Energy bounds for the spin-½ XX chain with bonds from the substitution A → AB, B → BBAA

An infinite chain has spins Sₙ of length ½ (ħ = 1). A bond of type A adds SˣₙSˣₙ₊₁ + SʸₙSʸₙ₊₁ to H, and one of type B adds 0.25 (SˣₙSˣₙ₊₁ + SʸₙSʸₙ₊₁). The letters are those of the infinite word that A → AB, B → BBAA generates. Bound the ground-state energy per site, e.

Bounds are rounded outwards (lower ones down, upper ones up). Gaps come from the printed bounds.

The word begins ABBBAABBAABBAAABABBBAABB. The letter counts transform by [[1, 2], [1, 2]], with leading eigenvalue 3, so A and B have frequencies 1/2 and 1/2. Counting longer words in the substituted ones gives theirs likewise. Share each term equally among the windows of three spins that hold it. H is the sum of the windows' operators, so e is at least the mean of their lowest levels.

bonds | frequency | operator | lowest level
AA | 1/4 | 0.5 (Sˣ₁Sˣ₂ + Sʸ₁Sʸ₂) + 0.5 (Sˣ₂Sˣ₃ + Sʸ₂Sʸ₃) | −√2/4 ≈ −0.3536
AB | 1/4 | 0.5 (Sˣ₁Sˣ₂ + Sʸ₁Sʸ₂) + 0.125 (Sˣ₂Sˣ₃ + Sʸ₂Sʸ₃) | −√17/16 ≈ −0.2577
BA | 1/4 | 0.125 (Sˣ₁Sˣ₂ + Sʸ₁Sʸ₂) + 0.5 (Sˣ₂Sˣ₃ + Sʸ₂Sʸ₃) | −√17/16 ≈ −0.2577
BB | 1/4 | 0.125 (Sˣ₁Sˣ₂ + Sʸ₁Sʸ₂) + 0.125 (Sˣ₂Sˣ₃ + Sʸ₂Sʸ₃) | −√2/16 ≈ −0.0884

So e ≥ −0.2394.

On four spins equal shares give −0.2421. Shares may depend on the word, if they still add up along the chain. These optimized and rounded ones do better:

bonds | frequency | operator | lowest level
AAA | 1/12 | 0.3 (Sˣ₁Sˣ₂ + Sʸ₁Sʸ₂) + 0.4 (Sˣ₂Sˣ₃ + Sʸ₂Sʸ₃) + 0.3 (Sˣ₃Sˣ₄ + Sʸ₃Sʸ₄) | −√13/10 ≈ −0.3606
AAB | 1/6 | 0.3 (Sˣ₁Sˣ₂ + Sʸ₁Sʸ₂) + 0.6 (Sˣ₂Sˣ₃ + Sʸ₂Sʸ₃) + 0.15 (Sˣ₃Sˣ₄ + Sʸ₃Sʸ₄) | −0.375
ABA | 1/12 | 0.1 (Sˣ₁Sˣ₂ + Sʸ₁Sʸ₂) + 0.1 (Sˣ₃Sˣ₄ + Sʸ₃Sʸ₄) | −0.1
ABB | 1/6 | 0.1 (Sˣ₁Sˣ₂ + Sʸ₁Sʸ₂) + 0.1 (Sˣ₂Sˣ₃ + Sʸ₂Sʸ₃) + 0.05 (Sˣ₃Sˣ₄ + Sʸ₃Sʸ₄) | −√13/40 ≈ −0.0901
BAA | 1/6 | 0.1 (Sˣ₁Sˣ₂ + Sʸ₁Sʸ₂) + 0.6 (Sˣ₂Sˣ₃ + Sʸ₂Sʸ₃) + 0.3 (Sˣ₃Sˣ₄ + Sʸ₃Sʸ₄) | −√13/10 ≈ −0.3606
BAB | 1/12 | 0.1 (Sˣ₁Sˣ₂ + Sʸ₁Sʸ₂) + 0.8 (Sˣ₂Sˣ₃ + Sʸ₂Sʸ₃) + 0.15 (Sˣ₃Sˣ₄ + Sʸ₃Sʸ₄) | −√281/40 ≈ −0.4191
BBA | 1/6 | 0.1 (Sˣ₂Sˣ₃ + Sʸ₂Sʸ₃) + 0.1 (Sˣ₃Sˣ₄ + Sʸ₃Sʸ₄) | −√2/20 ≈ −0.0707
BBB | 1/12 | 0.2 (Sˣ₂Sˣ₃ + Sʸ₂Sʸ₃) + 0.05 (Sˣ₃Sˣ₄ + Sʸ₃Sʸ₄) | −√17/40 ≈ −0.1031

So e ≥ −0.2313.

From above, cut the chain into blocks in symmetrized ground states, so that cut bonds average to zero. For example, open blocks have ground energies −0.500 for A, −0.125 for B, −1.118 for AAA, −0.800 for AAB, −1.008 for ABA, −0.637 for ABB, −0.559 for BAB and −0.280 for BBB. Optimized cuts give e ≤ −0.187 for blocks of up to 2 spins, −0.2126 for 4, −0.2140 for 6, −0.2150 for 8, −0.2155 for 10, −0.2158 for 12 and −0.2162 for 14. With up to six, the main blocks are AAABA (33% of the spins), BBAAB (33%) and BBAAA (17%). After 6 substitutions A and B become blocks of 486 and 972 spins that tile the chain with the frequencies of A and B. On them, matrix-product states of bond dimension 16 have energies of at most −105.39 and −211.08, so the mean energy over the mean length gives e ≤ −0.2170.

In the optimized lower bounds below, each window may pass to the next any operator on their common spins, which can beat the shares printed above. A gap is the distance to −0.2170, as a fraction of |e| ≈ 0.2170.

spins | words | equal shares | gap | optimized | gap | time
3 | 4 | −0.2394 | 10% | −0.2394 | 10% | 0.1 s
4 | 8 | −0.2421 | 12% | −0.231 | 6.5% | 0.5 s
5 | 12 | −0.230 | 6.0% | −0.2205 | 1.6% | 2 s
6 | 16 | −0.231 | 6.5% | −0.2200 | 1.4% | 5 s

Hence −0.2200 ≤ e ≤ −0.2170. The lower bound comes from the optimized windows of six spins in this table, by a separate certificate that is not printed.